Exactly solvable pieces for the spin-1/2 Heisenberg model on the star lattice, J = (1/4, 1)

Spins 1/2 sit on the infinite star lattice (3.12²). Its 2D cell has six sites (A1 to A6), and A6(0,−1) is A6 shifted by (0,−1) cells. Each cell's nine bonds form two symmetry classes:
class 1, J₁ = 1/4: A1–A2, A1–A3, A2–A3, A4–A5, A4–A6, A5–A6 (making triangles)
class 2, J₂ = 1: A1–A6(0,−1), A2–A4, A3–A5(−1,0) (making dimers)
H = Σ J Sᵢ·Sⱼ counts each bond once, with ħ = 1. Bound the ground-state energy per site, e.

Decimal bounds are rounded outwards (lower ones down, upper ones up). Gaps and percentages come from the printed numbers.

Let cₖ be the mean of ⟨S·S⟩ over class k. The classes have 1 and 1/2 bonds per site, so e = (1/4)c₁ + (1/2)c₂. An operator inequality on a small piece, averaged over its symmetry copies, constrains c₁ and c₂ in any state. Minimizing e under such constraints gives a lower bound. A piece's sites are numbered as listed, and a sum of spins shares its letter with its quantum number.

Single bonds allow −3/4 ≤ c₁, c₂ ≤ 1/4, so e ≥ −9/16, with the optimum c = (−3/4, −3/4).

Stars.
(a) On the two-arm star {A1, A2, A6(0,−1)}, K = S₂+S₃ and T = S₁+K give S₁·K = (1/2)T(T+1) − (1/2)K(K+1) − 3/8, with minimum −1 at (K, T) = (1, 1/2) (next 0 at (0, 1/2), then 1/2 at (1, 3/2)). Its bonds 1–2 (class 1) and 1–3 (class 2) give c₁ + c₂ ≥ −1, which the last optimum's −3/2 violates.
By c₂ ≥ −3/4 and (a), e = (1/4)c₂ + (1/4)(c₁ + c₂) ≥ −3/16 − 1/4 = −7/16, now at c = (−1/4, −3/4).

Simplices.
(b) On the triangle {A1, A2, A3}, T = S₁+S₂+S₃ gives S₁·S₂ + S₁·S₃ + S₂·S₃ = (1/2)T(T+1) − 9/8, with minimum −3/4 at T = 1/2 (next 3/4 at 3/2). Its three bonds of class 1 give 3c₁ ≥ −3/4, which the last optimum's −3/4 just meets.
They gain nothing, as c = (−1/4, −3/4) still satisfies the one inequality kept for these pieces.

Pieces with weighted inner bonds.
(c) On the tailed triangle {A1, A6(0,−1), A2, A3}, K = S₃+S₄, L = S₂+K and T = S₁+L give 2S₁·L + S₃·S₄ = T(T+1) − L(L+1) + (1/2)K(K+1) − 3/2, with minimum −9/4 at (K, L, T) = (0, 1/2, 0) and (1, 3/2, 1) (next −5/4 at (1, 1/2, 0)). Its bonds 1–3, 1–4, 3–4 (class 1) and 1–2 (class 2), counted with their weights, give 5c₁ + 2c₂ ≥ −9/4, which the last optimum's −11/4 violates.
By c₂ ≥ −3/4 and (c), e = (2/5)c₂ + (1/20)(5c₁ + 2c₂) ≥ −3/10 − 9/80 = −33/80, now at c = (−3/20, −3/4).

Trial states give upper bounds.
Point the spins in a plane, with A1 at 0°, A2 at 120°, A3 at 240°, A4 at 300°, A5 at 60°, A6 at 180° in every cell. Then c₁ = (1/4)cos 120° and c₂ = (1/4)cos 180°, so e ≤ −5/32 = −0.15625.
Or isolate the bonds {A1, A6(0,−1)}, {A2, A4} and {A3, A5(−1,0)}, repeated in every cell. Rotation-averaged ground states make all other bonds vanish. So e ≤ (−3 × 3/4)/6 = −3/8 = −0.375.

Each row keeps the pieces above it, except in the last column. Gaps run from the exact fractions above to the −3/8 of the product of pieces, relative to its magnitude.
pieces added | inequalities kept for these pieces (the strongest for each left side) | e ≥ | gap | e ≥ from these and single bonds
single bonds | 4 | −0.5625 | 50% | −0.5625
stars | 3 | −0.4375 | 17% | −0.4375
simplices | 1 | −0.4375 | 17% | −0.4375
pieces with weighted inner bonds | 3 | −0.4125 | 10% | −0.4125
The last column also rests on:
  for simplices, e = (1/2)c₂ + (1/12)(3c₁) ≥ −3/8 − 1/16 = −7/16
Of the inequalities kept in all rows together, four aren't printed above, as no bound in the table needs them.

So −0.4125 ≤ e ≤ −0.3750. The product of pieces, with c = (0, −3/4), leaves slack 0 in c₂ ≥ −3/4 and 3/4 in (c). Multiplied by 2/5 and 1/20, that is 0% and 100% of the gap of 3/80. With e ≤ −3/8, the inequalities above force −0.188 ≤ c₁ ≤ 0.000; c₂ ≤ −0.656. Separable pairs have c₂ ≥ −1/4, so there are entangled bonds in class 2.

Varying J₁ alone needs no new inequality. The bound is then a broken line:
J₁ | optimal c | e ≥
0 to 5/4 | (−3/20, −3/4) | −3/8 − (3/20)J₁
5/4 to 2 | (−1/4, −1/2) | −1/4 − (1/4)J₁